XY square pyramid of five spins with a staggered mode

With Pauli matrices X, Y, Z, and no cut-off on the quanta, whose energy is the unit,
H = h + a†a + gV(a + a†), g = 0.3,
h = −0.25(X₁X₂ + Y₁Y₂ + X₁X₃ + Y₁Y₃ + X₁X₄ + Y₁Y₄ + X₁X₅ + Y₁Y₅ + X₂X₃ + Y₂Y₃ + X₂X₅ + Y₂Y₅ + X₃X₄ + Y₃Y₄ + X₄X₅ + Y₄Y₅),
V = X₁ − X₂ − X₃ − X₄ − X₅.
Enclose the lowest energy E.

Bounds are rounded outwards (lower ones down, upper ones up). Gaps come from the printed numbers.

h has the lowest level −2.436. With |A|² = A†A, dropping |a + gV|² leaves h − 0.09V² ≥ −3.165, where
V² = 5 − 2(X₁X₂ + X₁X₃ + X₁X₄ + X₁X₅ − X₂X₃ − X₂X₄ − X₂X₅ − X₃X₄ − X₃X₅ − X₄X₅).
The bound ignores the commutators
C = [h, V] = −0.5i(Y₁Z₂ − Z₁Y₂ + Y₁Z₃ − Z₁Y₃ + Y₁Z₄ − Z₁Y₄ + Y₁Z₅ − Z₁Y₅ + Y₂Z₃ + Z₂Y₃ + Y₂Z₅ + Z₂Y₅ + Y₃Z₄ + Z₃Y₄ + Y₄Z₅ + Z₄Y₅),
D = [V, C] = 2(Y₁Y₂ + Z₁Z₂ + Y₁Y₃ + Z₁Z₃ + Y₁Y₄ + Z₁Z₄ + Y₁Y₅ + Z₁Z₅ + Y₂Y₃ − Z₂Z₃ + Y₂Y₅ − Z₂Z₅ + Y₃Y₄ − Z₃Z₄ + Y₄Y₅ − Z₄Z₅),
C†C = 4 − 0.5(X₁X₂ + X₁X₃ + X₁X₄ + X₁X₅ − X₂X₃ − Y₂Y₃ − Z₂Z₃ − X₂X₅ − Y₂Y₅ − Z₂Z₅ − X₃X₄ − Y₃Y₄ − Z₃Z₄ − X₄X₅ − Y₄Y₅ − Z₄Z₅) + Y₁Y₂ − Z₁Z₂ + Y₁Y₃ − Z₁Z₃ + Y₁Y₄ − Z₁Z₄ + Y₁Y₅ − Z₁Z₅ + 1.5(Y₂Y₄ + Z₂Z₄ + Y₃Y₅ + Z₃Z₅) + 0.5(Y₁Y₂Z₃Z₄ + Y₁Z₂Z₃Y₄ − Z₁Y₂Y₃Z₄ − Z₁Z₂Y₃Y₄ + Y₁Z₂Y₃Z₅ + Y₁Z₂Z₃Y₅ − Z₁Y₂Y₃Z₅ − Z₁Y₂Z₃Y₅ + Y₁Y₂Z₄Z₅ + Y₁Z₂Y₄Z₅ − Z₁Y₂Z₄Y₅ − Z₁Z₂Y₄Y₅ + Y₁Y₃Z₄Z₅ + Y₁Z₃Z₄Y₅ − Z₁Y₃Y₄Z₅ − Z₁Z₃Y₄Y₅ + Y₂Y₃Z₄Z₅ + Y₂Z₃Z₄Y₅ + Z₂Y₃Y₄Z₅ + Z₂Z₃Y₄Y₅) + Y₁Z₂Y₃Z₄ − Z₁Y₂Z₃Y₄ + Y₁Y₂Z₃Z₅ − Z₁Z₂Y₃Y₅ + Y₁Z₂Z₄Y₅ − Z₁Y₂Y₄Z₅ + Y₁Z₃Y₄Z₅ − Z₁Y₃Z₄Y₅ + Y₂Z₃Y₄Z₅ + Z₂Y₃Z₄Y₅.

Eigenstates have ⟨[H, Va]⟩ = ⟨(C − V)a − gV²⟩ = 0. Adding cg times this and its adjoint turns the square into |a + g(1 − c)V − gcC|², and leaves h − g²[(1 + c²)V² − c(1 − c)D + c²C†C]. Its lowest level, a lower bound on E for any c, is at least −3.132 at c = 0.05, −3.112 at 0.1, −3.105 at 0.15, −3.109 at 0.2 and −3.124 at 0.25 (near the best of eleven values tried, 10 ms in all). For c = 0.15 the operator is
h − 0.092025V² + 0.011475D − 0.002025C†C.

The adiabatic bound works with the coordinate q = (a + a†)/2 instead. The zero-point energy of an oscillator of frequency κ gives a†a ≥ (1 − κ²)q² − (1 − κ)/2, and what is left can be minimized at each q. The lowest level of h + 0.6qV is concave in q, so it lies above its chords, and its slope is at most 3 in size. At q = 0, ±0.25, …, ±1.75 it is at least −2.437, −2.772, −3.169, −3.588, −4.018, −4.454, −4.894, −5.411. With κ = 0.3 the worst piece is −2.298 − 1.72q + 0.91q² − 0.35, at q ≈ 0.945, so E ≥ −3.461. A finer and wider grid gives −3.461 at κ = 0.3, and a coherent state at q = 0.875 gives E ≤ −3.036.

Ritz gives −2.829 with 1 quantum, −2.982 with 2, −3.0503 with 4 and −3.0541769 with 8. From below, E ≥ x if every 32×32 pivot Fₙ = h + n − x − (n + 1)g²VFₙ₊₁⁻¹V is positive, where a completed square shows Fₙ ≥ n/2 for large n. With that and Ritz at 21 quanta, E is in [−3.0541782, −3.0541781] (40 ms). Relative to the shift from h's level (≈ 0.618) the gaps are 18% (square), 8.2% (commutator) and 66% (adiabatic).

uncertified means | h | V² | D | C†C
lowest level at c = 0 | −2.34 | 9.12 | 8.92 | 5.80
at c = 0.15 | −2.35 | 8.89 | 6.73 | 5.74
Ritz state, with ⟨a†a⟩ ≈ 0.70 | −2.31 | 8.63 | 4.36 | 6.93

As g varies, with the lower bounds on the left:
g | square | commutator (c) | adiabatic (κ) | E | coherent state
0.075 | −2.478 | −2.473 (0.2) | −2.600 (0.82) | [−2.467, −2.466] | −2.456
0.15 | −2.605 | −2.586 (0.2) | −2.818 (0.6) | [−2.565, −2.564] | −2.538
0.225 | −2.828 | −2.791 (0.15) | −3.099 (0.45) | [−2.754, −2.753] | −2.726
0.3 | −3.165 | −3.105 (0.15) | −3.461 (0.3) | [−3.055, −3.054] | −3.036
0.45 | −5.204 | −5.179 (0.05) | −5.622 (0.05) | [−5.139, −5.138] | −5.132
0.6 | −9.067 | −9.057 (0.03) | −9.535 (0.05) | [−9.039, −9.038] | −9.037